Two electrons in a prolate quantum dot

Two electrons in a trap with frequencies 1.5, 1.5 and 1 have the relative Hamiltonian H = p² + ¼[2.25(x² + y²) + z²] + λ/r on ℝ³, in oscillator units, with λ = 2. E₁ ≤ E₂ ≤ … are its singlet levels that are even in z, with angular momentum 0 about that axis.

Bounds, including ρ, are rounded outwards (lower ones down, upper ones up). Gaps come from the printed numbers.

At λ = 0, the levels (i + ½) + 1.5(j + 1), with i even and j = 0, 2, …, begin with 2 at (0, 0), 4 at (2, 0), 5 at (0, 2), 6 at (4, 0) and 7 at (2, 2). The tangent 2/r ≥ 3/1.82 − r²/1.82³ takes 0.66351 off each squared trap frequency, leaving modes 0.58008 and 1.25956. So E₁ ≥ 3.197 from 1.64835 + 0.5 × 0.58008 + 1 × 1.25956 and E₂ ≥ 4.358 from 1.64835 + 2.5 × 0.58008 + 1 × 1.25956.

Trial functions are rᵏ Y(l, m = 0) exp(−0.3r²), with θ the angle from the z axis and |l| ≤ k ≤ D. H sends rᵏ to [l(l + 1) − k(k + 1)]rᵏ⁻² + λrᵏ⁻¹ + (1.2k + 1.8)rᵏ + (0.2025 − 0.3125 cos²θ)rᵏ⁺², and between l = 0, 2 and 4, cos²θ has diagonal 1/3, 11/21, 39/77 and couplings √(4/45) and √(16/245).

Levels rise with λ, and if Eₙ₊₁ ≥ ρ, a state with mean η < ρ and variance σ² proves Eₙ ≥ η − σ²/(ρ − η). So start from E₅ ≥ 7, and raise λ while the Ritz value of E₄ (D = 28) stays under that.
λ | Ritz values just below η | η − σ²/(ρ − η) | from here on
2 | 3.56, 5.03, 6.25 | 6.8891 − (2.0×10⁻¹⁹)/(7 − 6.8891) | E₄ ≥ 6.889

At λ = 2, take ρ = 6.889. On the lowest three Ritz vectors, each negative eigenvalue μ of H − ρ against (H − ρ)² gives one of Lehmann's lower bounds ρ + 1/μ, from E₃ down. E₁'s gap is relative to its Coulomb shift 1.56.
D | functions | E₃ | E₂ | E₁ | σ² for E₁ | gap | time
4 | 9 | [6.180, 6.261] | [5.020, 5.045] | [3.55786, 3.55811] | 0.00079 | 0.016% | 8 ms
6 | 16 | [6.2433, 6.2490] | [5.0329, 5.0342] | [3.5579635, 3.5579699] | 2.1×10⁻⁵ | 0.00041% | 10 ms
8 | 25 | [6.24810, 6.24836] | [5.033772, 5.033812] | [3.55796721, 3.55796735] | 4.5×10⁻⁷ | 9.0×10⁻⁶% | 10 ms
12 | 49 | [6.24833197, 6.24833218] | [5.033803731, 5.033803755] | [3.557967304, 3.557967305] | 1.5×10⁻¹⁰ | 6.4×10⁻⁸% | 20 ms
For E₁ alone, ρ = 4.358 would have served too. E₁'s trial state has weights 0.9499, 0.0491, 0.0010 in l = 0, 2, 4, and under 0.0001 in each other l.